Rydberg blockade on a 26-site patch of the honeycomb lattice, at detuning Δ = 1.5

26 atoms sit on a triangular grid of spacing 1 (dots are empty):
 .   .   1   2   .   .   .
   .   3   .   4   5   .   .
 6   .   7   8   .   9   .
  10  11   .  12  13   .   .
 .   .  14  15   .  16  17
   .  18   .  19  20   .  21
 .   .  22  23   .  24   .
   .   .   .  25  26   .   .
A radius of 2.3 blockades 105 pairs. No such pair may be doubly excited. In units of half the Rabi frequency, H = −Σ σˣᵢ − Δk on the allowed configurations, where k counts excited atoms and Δ = 1.5. Bound the lowest energy E₀.

Bounds, including those on Hψ/ψ, ⟨k⟩ and the cliques' levels, are rounded outwards (lower ones down, upper ones up). Widths come from the printed bounds.

Keeping the blockade only inside the cliques {1,2}, {3,6,7,10,11}, {4,5,8,9,12,13}, {14,15,18,19,22,23}, {16,17,20,21,24}, {25,26} enlarges the space, which can only lower the energy. Each clique is then a superatom whose drive grows as √size, with lowest level −(1.5 + √(2.25 + 4×6))/2 > −3.312, −(1.5 + √(2.25 + 4×5))/2 > −3.109 and −(1.5 + √(2.25 + 4×2))/2 > −2.351, so E₀ ≥ −2×3.312 − 2×3.109 − 2×2.351 = −17.544.

Off-diagonal elements are ≤ 0, so E₀ ≥ min Hψ/ψ for any ψ > 0 (Barta). The N(k) configurations with k excitations leave at most F(k) atoms free to be excited. Take ψ = 0.68ᵏ. Then Hψ/ψ (last column) is lowest for an excited set that leaves the most free:
k | N | such a set | its free atoms | F | −k/0.68 − 1.5k − 0.68F ≥
0 | 1 | {} | {1…26} | 26 | −17.68
1 | 26 | {6} | {1,2,4,5,8,9,12…26} | 21 | −17.26
2 | 220 | {1,6} | {5,9,12…26} | 17 | −17.51
3 | 746 | {1,5,6} | {14…26} | 13 | −17.76
4 | 1026 | {1,5,6,17} | {14,15,18,19,22,23,25,26} | 8 | −17.33
5 | 522 | {1,5,6,17,26} | {14,15,18,22} | 4 | −17.58
6 | 81 | {1,5,6,14,16,25} | {} | 0 | −17.83
So this ψ gives E₀ ≥ −17.83. From above, ψ = 0.8ᵏ weights the rows by N×0.64ᵏ ≈ 1, 16.6, 90.1, 196, 172, 56.0, 5.57. The unrounded weights give ⟨k⟩ ≥ 3.324, so E₀ ≤ −(1.5 + 2/0.8)⟨k⟩ ≤ −13.29.

Now let ψ be any function of k. Barta gives E₀ ≥ −17.54 if every ratio r(k) = ψ(k+1)/ψ(k) has F(k)r(k) ≤ 17.54 − 1.5k − k/r(k−1). Rounding each down:
  r(0) = 17.54/26 → 0.6746
  r(1) = (17.54 − 1.5 − 1/0.6746)/21 → 0.6932
  r(2) = (17.54 − 3 − 2/0.6932)/17 → 0.6855
  r(3) = (17.54 − 4.5 − 3/0.6855)/13 → 0.6664
  r(4) = (17.54 − 6 − 4/0.6664)/8 → 0.6921
  r(5) = (17.54 − 7.5 − 5/0.6921)/4 → 0.7039
and finally 17.54 − 9 − 6/0.7039 ≈ 0.016 ≥ 0. This is a tridiagonal eigenproblem with squared off-diagonals (k+1)F(k) = 26, 42, 51, 52, 40, 24. Rayleigh's upper bound replaces F(k) by its mean (k+1)N(k+1)/N(k), giving 26, 2²×220/26 ≈ 33.8, 3²×746/220 ≈ 30.5, 4²×1026/746 ≈ 22.0, 5²×522/1026 ≈ 12.7, 6²×81/522 ≈ 5.59.

Or each excited atom brings its own factor:
atoms | neighbours | factor | true occupation ≈
6, 21 | 6: {3,7,10,11} | 0.88 | 0.54
1, 26 | 1: {2,3,4,7,8} | 0.96 | 0.52
2, 25 | 2: {1,3,4,5,7,8} | 0.96 | 0.15
5, 22 | 5: {2,4,8,9,12,13} | 0.76 | 0.24
10, 17 | 10: {3,6,7,11,14,18} | 0.79 | 0.10
9, 18 | 9: {4,5,8,12,13,16,17} | 0.69 | 0.18
3, 24 | 3: {1,2,4,6,7,8,10,11} | 0.27 | 0.01
4, 23 | 4: {1,2,3,5,7,8,9,12,13} | 0.26 | 0.01
11, 16 | 11: {3,6,7,8,10,12,14,15,18} | 0.75 | 0.04
13, 14 | 13: {4,5,8,9,12,15,16,17,19,20} | 0.66 | 0.10
7, 20 | 7: {1,2,3,4,6,8,10,11,12,14,15} | 0.27 | 0.01
8, 19 | 8: {1…5,7,9,11…15} | 0.25 | 0.01
12, 15 | 12: {4,5,7,8,9,11,13,14,15,16,19,20} | 0.69 | 0.09
Of the 2622 configurations, none is worse than the first of these three:
  {8,10,17,19} excited, none free: −6 − 2/0.25 − 2/0.79 ≥ −16.532
  {2,9,11,19,21} excited, none free: −7.5 − 1/0.96 − 1/0.69 − 1/0.75 − 1/0.25 − 1/0.88 ≥ −16.461
  {1,9,11,19,21} excited, none free: −7.5 − 1/0.96 − 1/0.69 − 1/0.75 − 1/0.25 − 1/0.88 ≥ −16.461
So E₀ ≥ −16.532, against −17.83 with one factor.

Barta's and Rayleigh's bounds, each optimized separately, with parameters counted after symmetry and widths relative to the 5.5507 that driving provably gains below −9:
  ψ(k), from the two tridiagonal eigenvalues (6 parameters): [−17.5382, −13.4521], 74%
  a factor per excited atom (13 parameters): [−16.3844, −14.4400], 35%
  × a function of k (18 parameters, 0.2 s): [−15.8436, −14.4568], 25%
  × a factor per free atom (29 parameters, 0.2 s): [−14.9249, −14.5389], 7.0%
  × pair factors at distance 2 in the blockade graph (88 parameters, 2 s): [−14.7703, −14.5426], 4.1%
  eigenvector (all 2622 configurations): [−14.5508, −14.5507]

Eigenvectors also give E₀ ≥ −13.584 at Δ = 1.25 and −15.5871 at 1.75. By concavity in Δ, the ground state's ⟨k⟩ lies between 4(14.5507 − 13.584) = 3.8668 and 4(15.5871 − 14.5507) = 4.1456.